He⁺ beside a point charge of −1 at a separation of 2: a moment bootstrap for the energy, and which identities to add

An electron moves around two fixed point charges on the z axis: A, of charge 2, at z = −1, and B, of charge −1, at z = 1. Its distances are a from A and b from B. E is the ground-state energy. In atomic units, without the constant Coulomb energy between A and B,
  H = −∇²/2 + V, with V = 1/b − 2/a.
A large variational calculation gives E ≈ −1.50936 (computed), and the continuum starts at 0. The task is to prove a lower bound without a basis set.

Use the prolate spheroidal coordinates λ = (a + b)/2 and μ = (a − b)/2, and let p = λ² − μ², so that λ ≥ 1, −1 ≤ μ ≤ 1 and V = 3μ/p − λ/p. The lowest state is unique and has no nodes, so it is a function of λ and μ. With Δ = ∇²,
  |∇λ|² = (λ² − 1)/p, |∇μ|² = (1 − μ²)/p, ∇λ·∇μ = 0, Δλ = 2λ/p, Δμ = −2μ/p.

Let ψ be the lowest state, ⟨X⟩ the mean of X with weight |ψ|², and g = ∇ ln ψ. For any function f, ⟨f(H − E)⟩ = 0, which after integrating by parts reads
  ⟨f|g|²/2 + f(V − E) − Δf/4⟩ = 0.
For any vector field Y, integrating by parts gives
  ⟨Y·g + div Y/2⟩ = 0,
where div(h∇v) = ∇h·∇v + hΔv. Here Y and ∇f must stay bounded near the charges, have no jumps, and grow at most like a power, so that no boundary term is left. The bootstrap keeps a few of these identities, forgets that they come from a wave function, and allows any probability distribution of the configuration and of g that satisfies them. The bound is the lowest energy of any allowed distribution. An identity that this distribution already satisfies can't improve it alone. One that it violates may not either, if other distributions tie with it. To prove a bound, add the identities with multipliers, so that f and Y become sums. Completing the square in g gives
  ⟨f(V − E) − Δf/4 + div Y/2 − |Y|²/(2f)⟩ ≤ 0, provided that f ≥ 0.
So if the function in these brackets is nowhere negative with E₀ in place of E, then (E − E₀)⟨f⟩ ≥ 0, and E ≥ E₀. “Proved” means that this was verified rigorously for all configurations by Bernstein subdivision. Proved bounds are rounded down, and the gaps and their percentages come from the bounds and E as printed. Limits are for ε → 0⁺, and a vanishing probability can still add to a mean that is large there. The distributions are rounded, so they meet even the kept identities only to within about 3% of their terms.

Each round scans a list of 28 simple identities for single additions, taking each f with its matching Y. It also looks for groups, by adding all the identities up to some degree and, if they gain, dropping the least useful in turn. It sets aside additions that gain too little, are numerically doubtful, or would bring more than 6 new identities or 17 in all. Of the rest it keeps the one with the largest estimate of ln(old gap/new gap)/(n + 1), even if another has a better bound. Here n is the number of identities added, and the gap is to the computed E. Any other additions shown are picked afterwards, and only if their bounds are worse and don't nearly tie. The tests on the distributions also come afterwards, and play no part in the choice.

Start with (1) and (2):
  (1) f = 1: ⟨|g|²⟩/2 + 3⟨μ/p⟩ − ⟨λ/p⟩ − E = 0.
  (2) Y = ∇λ: ⟨∇λ·g⟩ + ⟨λ/p⟩ = 0.
With f = 1 and Y = 4∇λ, E ≥ −8 is proved, which leaves a gap of 6.5 to the computed E.
The allowed distribution with the lowest energy is about this one (computed), which no wave function has:
  probability 1 at λ = 1/ε + 1, μ = 0 (far away, in the midplane), with g = −4∇λ
  probability 8ε at λ = 1, μ = ε − 1 (at A), with g = −4∇λ

Round 1. Some of the candidate identities, tested on this distribution with E = −8:
  (3) Y = μ∇λ: ⟨μ∇λ·g⟩ + ⟨λμ/p⟩ = 0.
    Here the left side is 0 − 4.00 ≈ −4.00.
  (4) Y = ∇μ: ⟨∇μ·g⟩ − ⟨μ/p⟩ = 0.
    Here the left side is 0 + 4.00 ≈ 4.00.
  (5) f = λ: ⟨λ|g|²⟩/2 − ⟨λ/p⟩/2 − ⟨λ²/p⟩ + 3⟨λμ/p⟩ − E⟨λ⟩ = 0.
    Here the left side tends to +∞.
  (6) f = λμ: ⟨λμ|g|²⟩/2 + 3⟨λμ²/p⟩ − ⟨λ²μ/p⟩ − E⟨λμ⟩ = 0.
    Here the left side is 0 + 12.0 + 4.0 + 0 ≈ 16.0.
  (7) Y = λμ∇λ: ⟨λμ∇λ·g⟩ + 3⟨λ²μ/p⟩/2 − ⟨μ/p⟩/2 = 0.
    Here the left side is 0 − 6.00 + 2.00 ≈ −4.00.
  (8) Y = λ∇λ: ⟨λ∇λ·g⟩ + 3⟨λ²/p⟩/2 − ⟨1/p⟩/2 = 0.
    Here the left side tends to −∞.
Adding identities to those kept so far would give (computed):
  (3): no gain (meaning under about 1% of what is left to gain)
  (6) and (7): no gain
  (4) and (5): E ≥ −1.55
  (5) and (8): E ≥ −6.67
Keep (4) and (5). Leaving one of them out would give, for example (computed):
  (4) alone: E ≥ −1.76
  (5) alone: E ≥ −6.67
With f = 1 + 0.05λ and Y = 2.084∇λ + 2.2∇μ, E ≥ −1.553 is proved, which leaves a gap of 0.044.
The allowed distribution with the lowest energy is about this one (computed), which no wave function has:
  probability 0.65 at λ = 1.76, μ = −0.97 (0.79 from A), with g = −1.92∇λ − 2.02∇μ
  probability 0.35 at λ = 1, μ = −0.7 (between A and B, 0.30 from A), with g = −1.98∇λ − 2.1∇μ

Round 2. Some of the candidate identities, tested on this distribution with E = −1.553:
  (9) Y = λ∇μ: ⟨λ∇μ·g⟩ − ⟨λμ/p⟩ = 0.
    Here the left side is −0.798 + 0.995 ≈ 0.197.
  (10) f = μ: ⟨μ|g|²⟩/2 + ⟨μ/p⟩/2 − ⟨λμ/p⟩ + 3⟨μ²/p⟩ − E⟨μ⟩ = 0.
    Here the left side is −1.71 − 0.39 + 0.99 + 1.86 − 1.36 ≈ −0.61.
  (11) Y = μ∇μ: ⟨μ∇μ·g⟩ + ⟨1/p⟩/2 − 3⟨μ²/p⟩/2 = 0.
    Here the left side is 0.549 + 0.494 − 0.930 ≈ 0.113.
Adding identities to those kept so far would give (computed):
  (9): E ≥ −1.546
  (10): E ≥ −1.524
  (11): E ≥ −1.539
Keep (10). With f = 1 + 0.056λ − 0.07μ and Y = 2.187∇λ + 2.3143∇μ, E ≥ −1.5247 is proved, which leaves a gap of 0.015.
The allowed distribution with the lowest energy is about this one (computed), which no wave function has:
  probability 0.64 at λ = 1.6, μ = −0.56 (1.0 from A), with g = −1.94∇λ − 2.05∇μ
  probability 0.19 at λ = 1.33, μ = −1 (on the axis, 0.33 from A), with g = −1.91∇λ − 2.02∇μ
  probability 0.17 at λ = 1, μ = −0.78 (between A and B, 0.22 from A), with g = −1.97∇λ − 2.08∇μ

Round 3. Some of the candidate identities, tested on this distribution with E = −1.5247:
  (7) as above.
    Here the left side is 1.26 − 1.78 + 0.37 ≈ −0.15.
  (11) as above.
    Here the left side is 0.500 + 0.483 − 0.901 ≈ 0.082.
  (3) as above.
    Here the left side is 0.846 − 0.923 ≈ −0.077.
  (12) Y = μ²∇λ: ⟨μ²∇λ·g⟩ + ⟨λμ²/p⟩ = 0.
    Here the left side is −0.633 + 0.736 ≈ 0.103.
  (13) f = μ²: ⟨μ²|g|²⟩/2 − ⟨1/p⟩/2 + 3⟨μ²/p⟩/2 − ⟨λμ²/p⟩ + 3⟨μ³/p⟩ − E⟨μ²⟩ = 0.
    Here the left side is 0.96 − 0.48 + 0.90 − 0.74 − 1.51 + 0.75 ≈ −0.12.
  (9) as above.
    Here the left side is −0.995 + 0.923 ≈ −0.072.
Adding identities to those kept so far would give (computed):
  (7): E ≥ −1.5215
  (11): E ≥ −1.5223
  (3), (12) and (13): E ≥ −1.5163
  (9): no gain
Keep (3), (12) and (13). Leaving one of them out would give, for example (computed):
  (3) and (12) alone: E ≥ −1.5210
  (3) and (13) alone: E ≥ −1.5220
With f = 1 + 0.0483λ − 0.133μ − 0.04μ² and Y = (2.1117 − 0.23μ − 0.13μ²)∇λ + 2.352∇μ, E ≥ −1.5165 is proved, which leaves a gap of 0.0071.
The allowed distribution with the lowest energy is about this one (computed), which no wave function has:
  probability 0.57 at λ = 1.54, μ = −0.89 (0.65 from A), with g = −1.91∇λ − 2.03∇μ
  probability 0.21 at λ = 1.77, μ = −0.37 (1.4 from A), with g = −1.93∇λ − 2.08∇μ
  probability 0.11 at λ = 1, μ = −0.28 (between A and B, 0.72 from A), with g = −2∇λ − 2.17∇μ
  probability 0.11 at λ = 1, μ = −0.86 (between A and B, 0.14 from A), with g = −1.95∇λ − 2.08∇μ

Round 4. Some of the candidate identities, tested on this distribution with E = −1.5165:
  (8) as above.
    Here the left side is −1.97 + 2.43 − 0.49 ≈ −0.03.
  (7) as above.
    Here the left side is 1.48 − 1.86 + 0.37 ≈ −0.01.
  (14) f = λ²: ⟨λ²|g|²⟩/2 + ⟨1/p⟩/2 − 3⟨λ²/p⟩/2 − ⟨λ³/p⟩ + 3⟨λ²μ/p⟩ − E⟨λ²⟩ = 0.
    Here the left side is 4.29 + 0.49 − 2.43 − 2.25 − 3.72 + 3.38 ≈ −0.24.
  (15) Y = λ²∇λ: ⟨λ²∇λ·g⟩ + 2⟨λ³/p⟩ − ⟨λ/p⟩ = 0.
    Here the left side is −3.15 + 4.50 − 1.22 ≈ 0.13.
  (16) f = λ³: ⟨λ³|g|²⟩/2 + 3⟨λ/p⟩/2 − 3⟨λ³/p⟩ − ⟨λ⁴/p⟩ + 3⟨λ³μ/p⟩ − E⟨λ³⟩ = 0.
    Here the left side is 6.63 + 1.83 − 6.75 − 3.26 − 5.14 + 5.26 ≈ −1.43.
  (17) Y = λ³∇λ: ⟨λ³∇λ·g⟩ + 5⟨λ⁴/p⟩/2 − 3⟨λ²/p⟩/2 = 0.
    Here the left side is −5.05 + 8.15 − 2.43 ≈ 0.67.
  (6) as above.
    Here the left side is −1.99 + 2.34 + 1.24 − 1.58 ≈ 0.01.
  (9) as above.
    Here the left side is −0.925 + 0.937 ≈ 0.012.
Adding identities to those kept so far would give (computed):
  (8): E ≥ −1.5161
  (7): E ≥ −1.5160
  (8), (14), (15), (16) and (17): E ≥ −1.5111
  (6) and (7): E ≥ −1.5160
  (9): E ≥ −1.5158
Keep (8), (14), (15), (16) and (17). Leaving one of them out would give, for example (computed):
  (8), (14), (16) and (17) alone: E ≥ −1.5113
With f = 1 + 0.02883λ − 0.1282μ − 0.0185λ² − 0.038μ² + 0.003λ³ and Y = (2.10727 − 0.18λ − 0.251μ + 0.04λ² − 0.07μ² − 0.004λ³)∇λ + 2.2454∇μ, E ≥ −1.5112 is proved, which leaves a gap of 0.0018.
The allowed distribution with the lowest energy is about this one (computed), which no wave function has:
  probability 0.513 at λ = 1.35, μ = −0.88 (0.47 from A), with g = −1.91∇λ − 2.05∇μ
  probability 0.21 at λ = 1.5, μ = −0.3 (1.2 from A), with g = −1.89∇λ − 2.15∇μ
  probability 0.13 at λ = 2.42, μ = −0.86 (1.6 from A), with g = −1.85∇λ − 2.07∇μ
  probability 0.081 at λ = 1, μ = −0.3 (between A and B, 0.70 from A), with g = −1.94∇λ − 2.14∇μ
  probability 0.066 at λ = 1, μ = −0.87 (between A and B, 0.13 from A), with g = −1.94∇λ − 2.05∇μ

Round 5. Some of the candidate identities, tested on this distribution with E = −1.5112:
  (11) as above.
    Here the left side is 0.438 + 0.486 − 0.930 ≈ −0.006.
  (18) Y = μ³∇μ: ⟨μ³∇μ·g⟩ + 3⟨μ²/p⟩/2 − 5⟨μ⁴/p⟩/2 = 0.
    Here the left side is 0.26 + 0.93 − 1.16 ≈ 0.03.
  (9) as above.
    Here the left side is −0.933 + 0.941 ≈ 0.008.
Adding identities to those kept so far would give (computed):
  (11): E ≥ −1.51101
  (18): E ≥ −1.51024
  (9): no gain
Keep (18). With f = 1 + 0.01873λ − 0.1413μ − 0.0107λ² − 0.077μ² + 0.0026λ³ and Y = (2.10555 − 0.183λ − 0.2723μ + 0.05λ² − 0.155μ² − 0.004λ³)∇λ + (2.25682 + 0.034μ³)∇μ, E ≥ −1.51027 is proved, which leaves a gap of 0.00091.
The allowed distribution with the lowest energy is about this one (computed), which no wave function has:
  probability 0.425 at λ = 1.48, μ = −0.71 (0.77 from A), with g = −1.91∇λ − 2.09∇μ
  probability 0.18 at λ = 1.28, μ = −1 (on the axis, 0.28 from A), with g = −1.92∇λ − 2.07∇μ
  probability 0.15 at λ = 1, μ = −0.75 (between A and B, 0.25 from A), with g = −1.94∇λ − 2.09∇μ
  probability 0.13 at λ = 2.44, μ = −0.83 (1.6 from A), with g = −1.86∇λ − 2.06∇μ
  probability 0.11 at λ = 1.31, μ = −0.07 (1.2 from A), with g = −1.92∇λ − 2.21∇μ
  probability 0.005 at λ = 1, μ = −0.1 (between A and B, 0.90 from A), with g = −1.95∇λ − 2.2∇μ

Round 6. Some of the candidate identities, tested on this distribution with E = −1.51027:
  (9) as above.
    Here the left side is −0.935 + 0.939 ≈ 0.004.
  (19) Y = λ²∇μ: ⟨λ²∇μ·g⟩ − ⟨λ²μ/p⟩ = 0.
    Here the left side is −1.23 + 1.24 ≈ 0.01.
  (6) as above.
    Here the left side is −2.02 + 2.35 + 1.24 − 1.61 ≈ −0.04.
  (7) as above.
    Here the left side is 1.51 − 1.86 + 0.37 ≈ 0.02.
  (20) Y = λ³∇μ: ⟨λ³∇μ·g⟩ − ⟨λ³μ/p⟩ = 0.
    Here the left side is −1.72 + 1.74 ≈ 0.02.
  (21) Y = λμ∇μ: ⟨λμ∇μ·g⟩ + ⟨λ/p⟩/2 − 3⟨λμ²/p⟩/2 = 0.
    Here the left side is 0.56 + 0.61 − 1.18 ≈ −0.01.
Adding identities to those kept so far would give (computed):
  (6) and (7): E ≥ −1.51015
  (9): E ≥ −1.51022
  (19): no gain
  (21): E ≥ −1.51023
  (9), (19) and (20): E ≥ −1.50998
Keep (9), (19) and (20). Leaving one of them out would give, for example (computed):
  (9) and (19) alone: E ≥ −1.51019
  (9) and (20) alone: E ≥ −1.51022
With f = 1 + 0.41424λ − 0.1709μ − 0.2358λ² − 0.0917μ² + 0.04186λ³ and Y = (2.33966 + 0.307λ − 0.3248μ − 0.31λ² − 0.177μ² + 0.07λ³)∇λ + (2.2789 + 0.84λ − 0.48λ² + 0.085λ³ + 0.04μ³)∇μ, E ≥ −1.51 is proved, which leaves a gap of 0.00064.

With 17 identities, the gap is 0.0099% of the first one, and 0.042% of the binding energy.